When does the tail 1/r⁶ − 1/r⁷ outside a hard core first bind in the s wave? Pointwise and averaged bounds

Take H = −∇² − g v(r) (ħ = 1, mass ½) in the continuum in three dimensions, with v(r) = 1/r⁶ − 1/r⁷ outside a hard core at r = 1, where the wavefunction vanishes. Bound states with ℓ = 0 appear at g = g₁, g₂, …. Write the radial function at zero energy as f/r, and bound g₁ by iterating from f₀ = 1. Compare the start 1 − 1/r, and the case of ℓ = 1.

Bounds are rounded outwards (lower ones down, upper ones up), and Temple's parameter ρ is rounded down. Errors and gaps come from the printed numbers.

Let h = Gf be the bounded solution of −h″ = v f with h(1) = 0. G has a positive kernel and eigenvalues 1/gⱼ, so g₁ lies between the extremes of f/Gf for any positive f (Collatz–Wielandt). Put fₙ₊₁ = Gfₙ.

v f₀ = 1/r⁶ − 1/r⁷
f₁ = 1/60 − 1/(20r⁴) + 1/(30r⁵)
f₀/f₁ has its minimum 1/(1/60) = 60 at r = ∞, and diverges at r = 1. Indeed f₀ − 60f₁ = z⁴(3 − 2z) ≥ 0, with z = 1/r.
v f₁ = 1/(60r⁶) − 1/(60r⁷) − 1/(20r¹⁰) + 1/(12r¹¹) − 1/(30r¹²)
f₂ = 49/237600 − 1/(1200r⁴) + 1/(1800r⁵) + 1/(1440r⁸) − 1/(1080r⁹) + 1/(3300r¹⁰)
f₁/f₂ has its minimum (1/60)/(49/237600) = 3960/49 ≈ 80.816 at r = ∞, and has its maximum, from the slopes, (1/30)/(1/3300) = 110 at r = 1.
v f₂ = 49/(237600r⁶) − 49/(237600r⁷) − 1/(1200r¹⁰) + 1/(720r¹¹) − 1/(1800r¹²) + 1/(1440r¹⁴) − 7/(4320r¹⁵) + 73/(59400r¹⁶) − 1/(3300r¹⁷)
f₃ = 281/117936000 − 49/(4752000r⁴) + 49/(7128000r⁵) + 1/(86400r⁸) − 1/(64800r⁹) + 1/(198000r¹⁰) − 1/(224640r¹²) + 1/(112320r¹³) − 73/(12474000r¹⁴) + 1/(792000r¹⁵)
f₂/f₃ has its minimum (49/237600)/(281/117936000) = 267540/3091 ≈ 86.555 at r = ∞, and has its maximum, from the slopes, (1/3300)/(103/30888000) = 9360/103 ≈ 90.874 at r = 1. Then f₄ is found in the same way, but not written out.

G is symmetric, so aᵢ₊ⱼ = ∫₁^∞ v fᵢ fⱼ dr depends only on i + j, and each aₖ/aₖ₊₁ is a Rayleigh quotient above g₁.
a₀ = 1/5 − 1/6 = 1/30 ≈ 0.03333333
a₁ = 1/300 − 1/360 − 1/180 + 1/120 − 1/330 = 1/3300 ≈ 0.0003030303, a₀/a₁ = 110
a₂ = 103/30888000 ≈ 3.334628×10⁻⁶, a₁/a₂ = 9360/103 ≈ 90.87379
a₃ ≈ 3.7585738×10⁻⁸, a₂/a₃ = 46110834/519731 ≈ 88.72058
a₄ ≈ 4.2538834×10⁻¹⁰, a₃/a₄ ≈ 88.35630

Temple's inequality needs a number ρ ≤ g₂. Here Tr G = ∫₁^∞ r v (1 − 1/r) dr = 1/60 ≈ 0.016667, so g₁ ≤ a₁/a₂ ≤ 90.88 gives g₂ ≥ 1/(1/60 − 1/90.88) ≥ 176. With ρ = 176, g₁ ≥ (ρaₖ₊₁ − aₖ)/(ρaₖ₊₂ − aₖ₊₁) if the numerator is positive, and k = 0 gives about 0.0200000/0.000283864. The row for fₙ gives the extremes of fₙ₋₁/fₙ, and then Temple's lower and Rayleigh's upper bound from the unrounded moments up to a₂ₙ, each pair with its relative gap.

iterate | least ratio | greatest | gap/g₁ | Temple | Rayleigh | gap/g₁
f₁ | 60.0 | none | open | 70.4 | 90.9 | 23%
f₂ | 80.8 | 110.0 | 33% | 87.98 | 88.357 | 0.43%
f₃ | 86.5 | 90.9 | 5.0% | 88.261 | 88.2749 | 0.016%
f₄ | 87.90 | 88.73 | 0.94% | 88.27126 | 88.27178 | 0.00059%

A validated node count gives 88.271648 < g₁ < 88.271649, and g₂ ≈ 446.2. Measured from the middle of that interval, the last step divided the least ratio's error by 4.8 and Rayleigh's by 25. Knowing g₂ ≥ 446 would raise Temple's bound at f₂ to 88.2663, and cut its error from 0.33% to 0.0061%.

Starting instead from f₀ = 1 − 1/r:
v f₀ = 1/r⁶ − 2/r⁷ + 1/r⁸
f₁ = 1/140 − 1/(20r⁴) + 1/(15r⁵) − 1/(42r⁶)
f₀/f₁ has an interior minimum just above 84.1 at r ≈ 1.6, and has its maximum 1/(1/140) = 140 at r = ∞.
v f₁ = 1/(140r⁶) − 1/(140r⁷) − 1/(20r¹⁰) + 7/(60r¹¹) − 19/(210r¹²) + 1/(42r¹³)
f₂ = 131/1663200 − 1/(2800r⁴) + 1/(4200r⁵) + 1/(1440r⁸) − 7/(5400r⁹) + 19/(23100r¹⁰) − 1/(5544r¹¹)
f₁/f₂ has an interior minimum just above 87.6 at r ≈ 1.4, and has its maximum (1/140)/(131/1663200) = 11880/131 ≈ 90.687 at r = ∞.
a₀ = 1/5 − 1/2 + 3/7 − 1/8 = 1/280 ≈ 0.003571429
a₁ = 1/700 − 1/420 + 1/980 − 1/180 + 1/60 − 29/1540 + 1/105 − 1/546 = 127/3153150 ≈ 0.00004027718, a₀/a₁ = 45045/508 ≈ 88.67126
a₂ = 35201/77189112000 ≈ 4.560358×10⁻⁷, a₁/a₂ = 3108960/35201 ≈ 88.32022
So a₁/a₂ gives g₁ ≤ 88.321, an error of 0.056% instead of 3.0%, and f₁/f₂ lies between 87.60 and 90.7, a gap of 3.5% instead of 33%.

For ℓ = 1, the radial function is f/r², −h″ + 2h′/r = v f with h(1) = 0, and aᵢ₊ⱼ = ∫₁^∞ v fᵢ fⱼ dr/r². From f₀ = 1:
v f₀ = 1/r⁶ − 1/r⁷
f₁ = 3/280 − 1/(28r⁴) + 1/(40r⁵)
f₀/f₁ has its minimum 1/(3/280) = 280/3 ≈ 93.333 at r = ∞, and diverges at r = 1. Indeed f₀ − (280/3)f₁ = z⁴(10 − 7z)/3 ≥ 0, with z = 1/r.
v f₁ = 3/(280r⁶) − 3/(280r⁷) − 1/(28r¹⁰) + 17/(280r¹¹) − 1/(40r¹²)
f₂ = 23857/302702400 − 3/(7840r⁴) + 3/(11200r⁵) + 1/(2464r⁸) − 17/(30240r⁹) + 1/(5200r¹⁰)
f₁/f₂ has its minimum (3/280)/(23857/302702400) = 3243240/23857 ≈ 135.95 at r = ∞, and has its maximum, from the slopes, (1/56)/(109/1345344) = 24024/109 ≈ 220.40 at r = 1.
a₀ = 1/7 − 1/8 = 1/56 ≈ 0.01785714
a₁ = 3/1960 − 3/2240 − 1/308 + 17/3360 − 1/520 = 109/1345344 ≈ 0.00008102017, a₀/a₁ = 24024/109 ≈ 220.4037
a₂ = 9187/19211512320 ≈ 4.782029×10⁻⁷, a₁/a₂ = 1556520/9187 ≈ 169.4264
a₃ ≈ 2.948042×10⁻⁹, a₂/a₃ ≈ 162.2103
a₄ ≈ 1.835477×10⁻¹¹, a₃/a₄ ≈ 160.6145
Tr G² = 2593/60540480 ≈ 0.000042831 and g₁ ≤ a₁/a₂ ≤ 169.5 allow ρ = 353. Temple's quotient at f₂ is about (5.62456×10⁻⁷)/(3.53119×10⁻⁹), so the moments give 159.28 ≤ g₁ ≤ 160.62, while f₁/f₂ lies between 135 and 221. These gaps are 0.84% and 54% of the node count's g₁ ≈ 160.1.